Lowest level of a quantum-well structure with 100 meV barriers

In this cross-section the outer rectangles reach to infinity. The inner columns are 8, 8 and 3 nm wide, and the inner rows, from the top, 4 and 8 nm high.

  1   [2]   3    4    5
 [6]  [7]  [8]  [9]  10
 11  [12] [13]  14   15
 16   17  [18]  19   20

Brackets mark the well material, with V = 0 and effective mass m = 0.35. Elsewhere V = 100 meV and m = 0.4. Bound the lowest level E of −∇·c∇ + V in the plane, where c = (38.1/m) meV·nm², and its binding energy below the continuum of the quantum wells. Where is the coarse lower bound's slack?

Bounds, including those on the binding energy, are rounded outwards (lower ones down, upper ones up). Gaps and binding energies come from the printed bounds.

In meV and nm, c = 108.9 in the well and 95.25 outside. Motion along any one column or row costs at least that line's one-dimensional lowest level ε.

line | well widths | ε ≥
column 1, 6, 11, 16 | 4 nm | 26.9
column 2, 7, 12, 17 | unbounded | 0
column 3, 8, 13, 18 | unbounded | 0
column 4, 9, 14, 19 | 4 nm | 26.9
column 5, 10, 15, 20 | no well | 100
row 1, 2, 3, 4, 5 | 8 nm | 10.2
row 6, 7, 8, 9, 10 | unbounded | 0
row 11, 12, 13, 14, 15 | 16 nm | 3.2
row 16, 17, 18, 19, 20 | 8 nm | 10.2

The outermost lines put the continuum's edge between 10.2071 and 10.2072. With ε as the potential along the other axis, and the smaller c throughout, the adiabatic bound is E ≥ 2.4 by columns and 4.6 by rows. Hard walls around a 16×12 nm rectangle give E ≤ 108.9×25π²/2304 ≤ 11.7, too high to show binding.

Hersch's method gives each shared border its own number p, and adds p∫ψ² over that border to the energy on one side and −p∫ψ² on the other, which changes nothing in total. Each rectangle then separates into intervals with these Robin coefficients at their ends (c∂ψ/∂n + pψ = 0), and E is at least the lowest rectangle's level. The table gives each interval's two coefficients and its ground state, with rounded constants and coordinates measured within the rectangle, and adds up the exact levels, each rounded down.

rectangle | x ends: ground state | y ends: ground state | level ≥
1 | (open, −80): exp(0.840x) | (−50, open): exp(−0.525y) | 100 − 67.2 − 26.3 = 6.5
2 | (80, 59): sin(0.286x + 0.37) | (−17, open): exp(−0.156y) | 8.8 − 2.7 = 6.1
3 | (−59, −44): cosh(0.620(8−x) − 0.96) | (−73, open): exp(−0.766y) | 100 − 36.6 − 56.0 = 7.4
4 | (44, 76): cos(0.553x − 0.70) | (−108, open): exp(−1.13y) | 100 + 29.1 − 122.5 = 6.6
5 | (−76, open): exp(−0.798x) | (−56, open): exp(−0.588y) | 100 − 60.7 − 33.0 = 6.3
6 | (open, −36): exp(0.331x) | (46, 50): cos(0.410y − 0.80) | −12.0 + 18.3 = 6.3
7 | (36, 9): sin(0.185x + 0.51) | (−3, 17): cos(0.154y + 0.18) | 3.7 + 2.5 = 6.2
8 | (−9, 40): sin(0.0543(8−x) + 0.15) | (−8, 73): sin(0.233(4−y) + 0.33) | 0.3 + 5.8 = 6.1
9 | (−40, 103): sinh(0.316(3−x) + 0.35) | (18, 108): sin(0.396(4−y) + 0.38) | −10.9 + 17.1 = 6.2
10 | (−103, open): exp(−1.08x) | (45, 56): cos(0.438y − 0.82) | 100 − 111.4 + 18.2 = 6.8
11 | (open, −82): exp(0.861x) | (82, −46): sinh(0.483y + 0.63) | 100 − 70.6 − 22.3 = 7.1
12 | (82, −2): sin(0.156x + 0.20) | (74, 3): sin(0.182y + 0.26) | 2.6 + 3.6 = 6.2
13 | (2, 92): sin(0.182(8−x) + 0.21) | (17, 8): cos(0.154y − 0.79) | 3.6 + 2.5 = 6.1
14 | (−92, 83): cosh(0.966(3−x) + 1.5) | (4, −18): cosh(0.199y + 0.21) | 100 − 89.0 − 3.8 = 7.2
15 | (−83, open): exp(−0.871x) | (0, −45): cosh(0.473y) | 100 − 72.4 − 21.4 = 6.2
16 | (open, −46): exp(0.483x) | (open, −82): exp(0.861y) | 100 − 22.3 − 70.6 = 7.1
17 | (46, −58): cosh(0.609x + 1.1) | (open, −74): exp(0.777y) | 100 − 35.4 − 57.5 = 7.1
18 | (58, 94): sin(0.290(8−x) + 0.32) | (open, −17): exp(0.156y) | 9.1 − 2.7 = 6.4
19 | (−94, 94): exp(−0.987x) | (open, −4): exp(0.0420y) | 100 − 92.8 − 0.2 = 7.0
20 | (−94, open): exp(−0.987x) | (open, 0): 1 | 100 − 92.8 = 7.2

Hence E ≥ 6.1, set by rectangles 2, 8 and 13. Subdividing tightens this. Each row below uses the optimal p on its grid for the lower bound, and Rayleigh–Ritz with piecewise biquadratic functions for the upper one. Those end in exponential tails.

parts per inner side | per open side | numbers p | lower | upper | gap/binding | time
1 | 1 | 31 | 6.278 | 7.339 | 30% | 5 ms
2 | 2 | 142 | 6.508 | 6.707 | 5.6% | 20 ms
4 | 4 | 604 | 6.608 | 6.663 | 1.5% | 50 ms
8 | 8 | 2488 | 6.643 | 6.658 | 0.42% | 0.3 s
16 | 17 | 10676 | 6.6539 | 6.6576 | 0.10% | 2.6 s

It binds by 3.5495 to 3.5533 meV (the table divides by the first), where the adiabatic bound allows 5.7 and the certificate 4.2.

With undivided rectangles, the best p makes all 20 levels equal, and their Lagrange multipliers act as probabilities. On the best trial state the 20 inequalities have a total slack of 6.6576 − 6.278 ≈ 0.38. The shares, uncertified, are:

rectangle | multiplier | trial probability | slack
13 | 30.8% | 32.1% | 15.7%
12 | 27.2% | 28.8% | 13.0%
7 | 16.5% | 16.2% | 13.2%
8 | 8.3% | 9.1% | 5.3%
2 | 8.6% | 6.9% | 7.5%
18 | 6.6% | 5.0% | 6.9%
6 | 1.0% | 0.6% | 1.7%
3 | 0.3% | 0.3% | 14.7%
17 | 0.2% | 0.3% | 12.6%
11 | 0.1% | 0.2% | 4.7%
14 | 0.1% | 0.2% | 1.0%
1 | 0.1% | 0.1% | 2.7%
the other eight together | 0.2% | 0.2% | 1.0%